H₅⁴⁺ as an irregular cluster: a two-sided bound from Temple's inequality, with the next level bounded by Sturmians

An electron moves around these fixed nuclei, with positions (x, y, z) in bohr:
  1: charge 1 at (−0.16, −0.42, 0.2)
  2: charge 1 at (0.45, −0.48, −0.2)
  3: charge 1 at (0.54, 0.41, 0.21)
  4: charge 1 at (−0.75, 0.04, 0.01)
  5: charge 1 at (−0.08, 0.46, −0.22)
E is the ground-state energy. In atomic units, without the constant repulsion between the nuclei, H = −∇²/2 + V, where V is the sum over the nuclei of −(charge)/(distance from the nucleus). Write Δ for ∇².
A variational calculation with many Gaussians gives E ≈ −4.9165 (computed). It guides the search, but the proof does not rely on it. The task is to bound E from both sides, without a basis set. Proved bounds are rounded outwards at each step, and the window comes from the printed bounds.

Let E₁ be the next level. On these states (H − E)(H − E₁) ≥ 0, as no level lies between. For a trial state with mean ⟨H⟩ < E₁ and variance σ² = ⟨H²⟩ − ⟨H⟩², that gives
  ⟨H⟩ − σ²/(E₁ − ⟨H⟩) ≤ E ≤ ⟨H⟩ (Temple's inequality).
E₁ may be replaced by a proved lower bound that is still above ⟨H⟩, but not by a variational estimate, which is too high. So first bound E₁ from below.

Let T = (k² − ∇²)/2. By the Birman–Schwinger principle, H has as many levels below −k²/2 as −kT⁻¹V has eigenvalues above k. For one nucleus of charge Z, that operator's eigenvalues are Z/n, and its eigenfunctions are the Sturmians of shell n, which are hydrogen-like orbitals that all have the exponent k. Keep the shells n ≤ N on each nucleus, and raise its other eigenvalues to Z/(N + 1). In the inner product ⟨f|T|g⟩, that gives
  −kT⁻¹V ≤ C + F,
where the number C is the sum of Z/(N + 1) over the nuclei, and F is the sum of Z(1/n − 1/(N + 1)) times the projection on each shell that is kept. F has finite rank, so its eigenvalues are those of a small matrix of the Sturmians' overlaps. These are polynomials times exponentials, such as (1 + kR) exp(−kR) for two 1s Sturmians a distance R apart. If C plus F's second largest eigenvalue on these states is at most k, then E₁ ≥ −k²/2. Here are the smallest such k, rounded up, as shells are added:
  N | size of the matrix | C | k | F's two largest eigenvalues | −k²/2, rounded down
  1 | 5 | 2.500 | 3 | 0.953, 0.491 | −4.50
  2 | 25 | 1.667 | 2.52 | 1.806, 0.849 | −3.18
  3 | 70 | 1.250 | 2.45 | 2.243, 1.198 | −3.01
At k = 2.45, the condition was verified in interval arithmetic, which proves E₁ ≥ −3.01.

Terms that are alike share a coefficient, and are written as sums:
  Σ is over all the nuclei
  Σ_A is over nucleus 1
  Σ_C is over nucleus 3
  Σ_D is over nucleus 4
  Σ_F is over nucleus 5
  Σ_L is over the pair (1, 4), 0.77 apart
  Σ_M is over the pair (3, 5), 0.76 apart
  Σ_N is over the pair (4, 5), 0.82 apart
  Σ_O is over the pair (1, 5), 0.98 apart
  Σ_P is over the pair (2, 3), 0.98 apart
  Σ_U is over the triple (1, 2, 3)
Inside a sum, a, b and d are the electron's distances from the first, second and third nucleus. So |∇a| = 1 and Δa = 2/a, and c = ∇a·∇b is the cosine of the angle between the directions to the two nuclei. Also r² = x² + y² + z².

Now take ψ = P, with P a combination of Slater-like functions, so that Hψ = VP − ΔP/2. The variance is the mean square of Hψ/ψ − ⟨H⟩, the deviation of the local energy. The tables of regions show where that is large, but do not steer the search. Each round scans a fixed list of functions, with exponents and constants sized from the variational calculation, skipping any that are nearly combinations of those in use. Of the candidates that do not raise ⟨H⟩ too far, it keeps the one that gives the least σ². The others shown are sampled afterwards, favouring a low σ² or ⟨H⟩ but leaving out near-ties with the one kept. These rounds are only computed, and the last state is then treated rigorously.

Using the computed E, draw an exponent at random near 0.9√(−2E), and round it. Start with equal orbitals on all the nuclei, P = Σ(exp(−2.8a)).
Then ⟨H⟩ ≈ −4.72 and σ² ≈ 6.6. Temple's correction is about 6.6/1.7 ≈ 3.9.

Round 1. The variance comes from these regions:
  region | probability | share of σ² | mean deviation there
  within 0.3 of nucleus 1 | 5% | 14% | 1.7
  within 0.3 of nucleus 2 | 4% | 19% | 3
  within 0.3 of nucleus 3 | 4% | 20% | 3
  within 0.3 of nucleus 4 | 4% | 19% | 3
  within 0.3 of nucleus 5 | 4% | 15% | 1.9
  in between | 74% | 13% | −0.7
  over 1 from every nucleus | 5% | under 0.5% | −0.27
Some of the candidates have these Laplacians:
  f = Σ_P(exp(−2.24a − 0.56b)), Δf = Σ_P((−4.48/a − 1.12/b + 0.3136(17 + 8c)) exp(−2.24a − 0.56b)).
  f = Σ_O(ab exp(−1.4a − 1.4b)), Δf = Σ_O((2a/b + 2b/a − 2.8a(2 + c) − 2.8b(2 + c) + 2c + 3.92ab(1 + c)) exp(−1.4a − 1.4b)).
  f = Σ_O((a + b) exp(−1.4a − 1.4b)), Δf = Σ_O((2/a − 2.8(a + b)/a + 2/b − 2.8(a + b)/b − 5.6(1 + c) + 3.92(1 + c)(a + b)) exp(−1.4a − 1.4b)).
  f = exp(−4√(0.5 + r²)), Δf = (16r²/(0.5 + r²) + 4r²/((0.5 + r²)√(0.5 + r²)) − 12/√(0.5 + r²)) exp(−4√(0.5 + r²)).
  f = Σ_M((a − b) exp(−2.8a)), Δf = Σ_M((2/a − 2/b − 11.2 + 5.6b/a + 7.84a − 7.84b + 5.6c) exp(−2.8a)).
With the coefficients that minimize σ² for each of the 90 candidates, the results include:
  function | its coefficient | ⟨H⟩ | σ²
  Σ_P(exp(−2.24a − 0.56b)) | 1.7 | −4.65 | 5.83
  Σ_O(ab exp(−1.4a − 1.4b)) | 6.4 | −4.59 | 1.65
  Σ_U((a + b + d) exp(−0.94a − 0.94b − 0.94d)) | 5.7 | −4.71 | 0.704
  Σ_O((a + b) exp(−1.4a − 1.4b)) | 7.5 | −4.81 | 0.505
  exp(−4√(0.5 + r²)) | 32 | −4.83 | 0.964
  Σ_M((a − b) exp(−2.8a)) | 0.63 | −4.75 | 5.47
Keep Σ_O((a + b) exp(−1.4a − 1.4b)). Rounded, P = Σ(exp(−2.8a)) + 7 Σ_O((a + b) exp(−1.4a − 1.4b)).
Then ⟨H⟩ ≈ −4.81 and σ² ≈ 0.51. Temple's correction is about 0.51/1.8 ≈ 0.28.

Round 2. The variance comes from these regions:
  region | probability | share of σ² | mean deviation there
  within 0.3 of nucleus 1 | 4% | 6% | −0.3
  within 0.3 of nucleus 2 | 2% | 4% | −0.5
  within 0.3 of nucleus 3 | 2% | 4% | −0.4
  within 0.3 of nucleus 4 | 3% | 3% | −0.4
  within 0.3 of nucleus 5 | 4% | 6% | −0.2
  in between | 75% | 65% | within ±0.05
  over 1 from every nucleus | 10% | 12% | 0.8
Some of the candidates have these Laplacians:
  f = Σ_C(a² exp(−4a)), Δf = Σ_C((6 − 24a + 16a²) exp(−4a)).
  f = z² exp(−2.8√(0.5 + r²))/(0.5 + r²), Δf = (2/(0.5 + r²) − 19.6z²/((0.5 + r²)√(0.5 + r²)) − 14z²/(0.5 + r²)² + 7.84r²z²/(0.5 + r²)² + 14r²z²/((0.5 + r²)²√(0.5 + r²)) + 8r²z²/(0.5 + r²)³) exp(−2.8√(0.5 + r²)).
  f = Σ_N(b² exp(−2.8a)), Δf = Σ_N((6 − 5.6b²/a + 7.84b² − 11.2bc) exp(−2.8a)).
  f = Σ_P(exp(−2.8b)/(0.5 + a)), Δf = Σ_P((−5.6/(b(0.5 + a)) + 7.84/(0.5 + a) − 2/(a(0.5 + a)²) + 5.6c/(0.5 + a)² + 2/(0.5 + a)³) exp(−2.8b)).
With the coefficients that minimize σ² for each of the 89 candidates, the results include:
  function | its coefficient | ⟨H⟩ | σ²
  exp(−4√(0.5 + r²)) | 21 | −4.898 | 0.154
  Σ_C(a² exp(−4a)) | no gain (meaning under about 1%)
  z² exp(−2.8√(0.5 + r²))/(0.5 + r²) | −7.5 | −4.815 | 0.436
  Σ_N(b² exp(−2.8a)) | −0.35 | −4.822 | 0.484
  Σ_P(exp(−2.8b)/(0.5 + a)) | no gain
Keep exp(−4√(0.5 + r²)). Rounded, P = Σ(exp(−2.8a)) + 4 Σ_O((a + b) exp(−1.4a − 1.4b)) + 21 exp(−4√(0.5 + r²)).
Then ⟨H⟩ ≈ −4.901 and σ² ≈ 0.16. Temple's correction is about 0.16/1.9 ≈ 0.084.

Round 3. The variance comes from these regions:
  region | probability | share of σ² | mean deviation there
  within 0.3 of nucleus 1 | 5% | 5% | −0.18
  within 0.3 of nucleus 2 | 2% | 11% | −0.3
  within 0.3 of nucleus 3 | 2% | 13% | −0.2
  within 0.3 of nucleus 4 | 3% | 11% | −0.3
  within 0.3 of nucleus 5 | 4% | 5% | −0.09
  in between | 77% | 46% | within ±0.005
  over 1 from every nucleus | 7% | 9% | 0.43
Some of the candidates have these Laplacians:
  f = Σ_N(exp(−5a − 5b)), Δf = Σ_N((−10/a − 10/b + 50 + 50c) exp(−5a − 5b)).
  f = Σ_O(b exp(−2.8a)), Δf = Σ_O((2/b − 5.6b/a + 7.84b − 5.6c) exp(−2.8a)).
  f = Σ_P(ab exp(−5a − 5b)), Δf = Σ_P((2a/b + 2b/a − 10a(2 + c) − 10b(2 + c) + 2c + 50ab(1 + c)) exp(−5a − 5b)).
  f = Σ_N((a + b)² exp(−1.4a − 1.4b)), Δf = Σ_N((4(a + b)/a − 2.8(a + b)²/a + 4(a + b)/b − 2.8(a + b)²/b + 4(1 + c) − 11.2(1 + c)(a + b) + 3.92(1 + c)(a + b)²) exp(−1.4a − 1.4b)).
With the coefficients that minimize σ² for each of the 88 candidates, the results include:
  function | its coefficient | ⟨H⟩ | σ²
  Σ_N(exp(−5a − 5b)) | 2.3 | −4.898 | 0.152
  Σ_O(b exp(−2.8a)) | no gain
  Σ_P(ab exp(−5a − 5b)) | 76 | −4.902 | 0.129
  Σ_N((a + b)² exp(−1.4a − 1.4b)) | −0.55 | −4.905 | 0.126
Keep Σ_N((a + b)² exp(−1.4a − 1.4b)). Rounded, P = Σ(exp(−2.8a)) + 6 Σ_O((a + b) exp(−1.4a − 1.4b)) + 20 exp(−4√(0.5 + r²)) − 0.6 Σ_N((a + b)² exp(−1.4a − 1.4b)).
Then ⟨H⟩ ≈ −4.905 and σ² ≈ 0.13. Temple's correction is about 0.13/1.9 ≈ 0.068.

Round 4. The variance comes from these regions:
  region | probability | share of σ² | mean deviation there
  within 0.3 of nucleus 1 | 5% | 8% | −0.17
  within 0.3 of nucleus 2 | 2% | 11% | −0.5
  within 0.3 of nucleus 3 | 2% | 12% | −0.4
  within 0.3 of nucleus 4 | 3% | 9% | −0.2
  within 0.3 of nucleus 5 | 4% | 8% | 0.09
  in between | 78% | 48% | 0.03
  over 1 from every nucleus | 6% | 4% | 0.18
Some of the candidates have these Laplacians:
  f = x² exp(−4√(1 + r²)), Δf = (2 + 16r²x²/(1 + r²) + 4r²x²/((1 + r²)√(1 + r²)) − 28x²/√(1 + r²)) exp(−4√(1 + r²)).
  f = Σ_L(exp(−2.8b)/(0.5 + a)), Δf = Σ_L((−5.6/(b(0.5 + a)) + 7.84/(0.5 + a) − 2/(a(0.5 + a)²) + 5.6c/(0.5 + a)² + 2/(0.5 + a)³) exp(−2.8b)).
  f = Σ_M(b exp(−2.8a)), Δf = Σ_M((2/b − 5.6b/a + 7.84b − 5.6c) exp(−2.8a)).
  f = Σ_L((a − b) exp(−2.8a)), Δf = Σ_L((2/a − 2/b − 11.2 + 5.6b/a + 7.84a − 7.84b + 5.6c) exp(−2.8a)).
  f = Σ_P(exp(−1.4a − 1.4b)), Δf = Σ_P((−2.8/a − 2.8/b + 3.92(1 + c)) exp(−1.4a − 1.4b)).
With the coefficients that minimize σ² for each of the 87 candidates, the results include:
  function | its coefficient | ⟨H⟩ | σ²
  x² exp(−4√(1 + r²)) | 38 | −4.908 | 0.104
  Σ_L(exp(−2.8b)/(0.5 + a)) | no gain
  Σ_M(b exp(−2.8a)) | no gain
  Σ_L((a − b) exp(−2.8a)) | no gain
  Σ_U(exp(−0.94a − 0.94b − 0.94d)) | 3.1 | −4.907 | 0.0917
  Σ_P(exp(−1.4a − 1.4b)) | 1.5 | −4.909 | 0.103
Keep Σ_U(exp(−0.94a − 0.94b − 0.94d)). Rounded, P = Σ(exp(−2.8a)) + 6 Σ_O((a + b) exp(−1.4a − 1.4b)) + 18 exp(−4√(0.5 + r²)) − 0.7 Σ_N((a + b)² exp(−1.4a − 1.4b)) + 3 Σ_U(exp(−0.94a − 0.94b − 0.94d)).
Then ⟨H⟩ ≈ −4.908 and σ² ≈ 0.093. Temple's correction is about 0.093/1.9 ≈ 0.049.

Round 5. The variance comes from these regions:
  region | probability | share of σ² | mean deviation there
  within 0.3 of nucleus 1 | 5% | 8% | −0.04
  within 0.3 of nucleus 2 | 3% | 6% | −0.08
  within 0.3 of nucleus 3 | 3% | 11% | −0.2
  within 0.3 of nucleus 4 | 2% | 12% | −0.4
  within 0.3 of nucleus 5 | 4% | 10% | −0.15
  in between | 78% | 47% | 0.02
  over 1 from every nucleus | 5% | 6% | 0.12
Some of the candidates have these Laplacians:
  f = x² exp(−2.8√(1 + r²))/(1 + r²), Δf = (2/(1 + r²) − 19.6x²/((1 + r²)√(1 + r²)) − 14x²/(1 + r²)² + 7.84r²x²/(1 + r²)² + 14r²x²/((1 + r²)²√(1 + r²)) + 8r²x²/(1 + r²)³) exp(−2.8√(1 + r²)).
  f = Σ_P(exp(−2.8a)/(0.5 + b)), Δf = Σ_P((−5.6/(a(0.5 + b)) + 7.84/(0.5 + b) − 2/(b(0.5 + b)²) + 5.6c/(0.5 + b)² + 2/(0.5 + b)³) exp(−2.8a)).
  f = Σ_N(exp(−2.8a)/(0.5 + b)), Δf = Σ_N((−5.6/(a(0.5 + b)) + 7.84/(0.5 + b) − 2/(b(0.5 + b)²) + 5.6c/(0.5 + b)² + 2/(0.5 + b)³) exp(−2.8a)).
With the coefficients that minimize σ² for each of the 86 candidates, the results include:
  function | its coefficient | ⟨H⟩ | σ²
  x² exp(−2.8√(1 + r²))/(1 + r²) | 12 | −4.910 | 0.0765
  Σ_P(exp(−2.8a)/(0.5 + b)) | no gain
  x² exp(−4√(1 + r²)) | 32 | −4.909 | 0.0792
  Σ_N(exp(−2.8a)/(0.5 + b)) | 0.14 | −4.908 | 0.0902
Keep x² exp(−2.8√(1 + r²))/(1 + r²). Rounded, P = Σ(exp(−2.8a)) + 6 Σ_O((a + b) exp(−1.4a − 1.4b)) + 20 exp(−4√(0.5 + r²)) − 0.7 Σ_N((a + b)² exp(−1.4a − 1.4b)) + 3 Σ_U(exp(−0.94a − 0.94b − 0.94d)) + 10x² exp(−2.8√(1 + r²))/(1 + r²).
Then ⟨H⟩ ≈ −4.909 and σ² ≈ 0.078. Temple's correction is about 0.078/1.9 ≈ 0.041.

Round 6. The variance comes from these regions:
  region | probability | share of σ² | mean deviation there
  within 0.3 of nucleus 1 | 5% | 9% | −0.14
  within 0.3 of nucleus 2 | 3% | 5% | −0.14
  within 0.3 of nucleus 3 | 3% | 10% | −0.2
  within 0.3 of nucleus 4 | 2% | 10% | −0.4
  within 0.3 of nucleus 5 | 4% | 14% | −0.3
  in between | 78% | 46% | 0.04
  over 1 from every nucleus | 5% | 6% | 0.13
Some of the candidates have these Laplacians:
  f = Σ_A(a² exp(−2.8a)), Δf = Σ_A((6 − 16.8a + 7.84a²) exp(−2.8a)).
  f = Σ_M(exp(−2.8b)/(2 + a)), Δf = Σ_M((−5.6/(b(2 + a)) + 7.84/(2 + a) − 2/(a(2 + a)²) + 5.6c/(2 + a)² + 2/(2 + a)³) exp(−2.8b)).
  f = y² exp(−2.8√(0.5 + r²))/(0.5 + r²), Δf = (2/(0.5 + r²) − 19.6y²/((0.5 + r²)√(0.5 + r²)) − 14y²/(0.5 + r²)² + 7.84r²y²/(0.5 + r²)² + 14r²y²/((0.5 + r²)²√(0.5 + r²)) + 8r²y²/(0.5 + r²)³) exp(−2.8√(0.5 + r²)).
  f = Σ_L((b² − a²) exp(−4b)), Δf = Σ_L((8a²/b − 24b − 16a² + 16ac + 16b²) exp(−4b)).
  f = Σ_D(a exp(−10a)), Δf = Σ_D((2/a − 40 + 100a) exp(−10a)).
With the coefficients that minimize σ² for each of the 85 candidates, the results include:
  function | its coefficient | ⟨H⟩ | σ²
  Σ_A(a² exp(−2.8a)) | −0.66 | −4.911 | 0.0730
  x² exp(−4√(1 + r²)) | −150 | −4.911 | 0.0706
  Σ_M(exp(−2.8b)/(2 + a)) | 0.31 | −4.910 | 0.0747
  y² exp(−2.8√(0.5 + r²))/(0.5 + r²) | 4.5 | −4.911 | 0.0636
  Σ_L((b² − a²) exp(−4b)) | 0.13 | −4.910 | 0.0738
  Σ_D(a exp(−10a)) | 0.39 | −4.910 | 0.0749
Keep y² exp(−2.8√(0.5 + r²))/(0.5 + r²). Rounded, P = Σ(exp(−2.8a)) + 5 Σ_O((a + b) exp(−1.4a − 1.4b)) + 23 exp(−4√(0.5 + r²)) − 0.6 Σ_N((a + b)² exp(−1.4a − 1.4b)) + 2 Σ_U(exp(−0.94a − 0.94b − 0.94d)) + 20x² exp(−2.8√(1 + r²))/(1 + r²) + 4y² exp(−2.8√(0.5 + r²))/(0.5 + r²).
Then ⟨H⟩ ≈ −4.910 and σ² ≈ 0.065. Temple's correction is about 0.065/1.9 ≈ 0.034.

Round 7. The variance comes from these regions:
  region | probability | share of σ² | mean deviation there
  within 0.3 of nucleus 1 | 5% | 11% | −0.16
  within 0.3 of nucleus 2 | 3% | 7% | −0.14
  within 0.3 of nucleus 3 | 3% | 10% | −0.2
  within 0.3 of nucleus 4 | 2% | 10% | −0.2
  within 0.3 of nucleus 5 | 4% | 12% | −0.18
  in between | 78% | 43% | 0.03
  over 1 from every nucleus | 5% | 7% | 0.10
Some of the candidates have these Laplacians:
  f = Σ_L(exp(−1.4a − 1.4b)), Δf = Σ_L((−2.8/a − 2.8/b + 3.92(1 + c)) exp(−1.4a − 1.4b)).
  f = x exp(−2.8√(0.5 + r²))/(0.5 + r²), Δf = (−14x/((0.5 + r²)√(0.5 + r²)) − 10x/(0.5 + r²)² + 7.84r²x/(0.5 + r²)² + 14r²x/((0.5 + r²)²√(0.5 + r²)) + 8r²x/(0.5 + r²)³) exp(−2.8√(0.5 + r²)).
  f = Σ_F(a exp(−2.8a)), Δf = Σ_F((2/a − 11.2 + 7.84a) exp(−2.8a)).
  f = x exp(−4√(0.5 + r²)), Δf = (16r²x/(0.5 + r²) + 4r²x/((0.5 + r²)√(0.5 + r²)) − 20x/√(0.5 + r²)) exp(−4√(0.5 + r²)).
  f = Σ_O(exp(−1.4a − 2.8b)), Δf = Σ_O((−2.8/a − 5.6/b + 1.96(5 + 4c)) exp(−1.4a − 2.8b)).
With the coefficients that minimize σ² for each of the 84 candidates, the results include:
  function | its coefficient | ⟨H⟩ | σ²
  x² exp(−4√(1 + r²)) | −180 | −4.912 | 0.0551
  Σ_L(exp(−1.4a − 1.4b)) | 0.76 | −4.910 | 0.0565
  x exp(−2.8√(0.5 + r²))/(0.5 + r²) | −1.0 | −4.911 | 0.0612
  Σ_F(a exp(−2.8a)) | no gain
  x exp(−4√(0.5 + r²)) | −3.0 | −4.911 | 0.0626
  Σ_O(exp(−1.4a − 2.8b)) | 0.59 | −4.911 | 0.0600
Keep x² exp(−4√(1 + r²)). Rounded, P = Σ(exp(−2.8a)) + 5 Σ_O((a + b) exp(−1.4a − 1.4b)) + 24 exp(−4√(0.5 + r²)) − 0.5 Σ_N((a + b)² exp(−1.4a − 1.4b)) + 1.7 Σ_U(exp(−0.94a − 0.94b − 0.94d)) + 80x² exp(−2.8√(1 + r²))/(1 + r²) + 5y² exp(−2.8√(0.5 + r²))/(0.5 + r²) − 180x² exp(−4√(1 + r²)).
Then ⟨H⟩ ≈ −4.912 and σ² ≈ 0.056. Temple's correction is about 0.056/1.9 ≈ 0.029.
In one more round, the best candidate cuts σ² by less than 13%, so stop here.

For the last state kept, integration with interval arithmetic on boxes, with separate bounds at the nuclei and far away, gives −4.9142 ≤ ⟨H⟩ ≤ −4.9099 and σ² ≤ 0.0572. Temple's correction is at most 0.0572/1.89 ≤ 0.0303, which proves −4.9445 ≤ E ≤ −4.9099, a window of 0.035.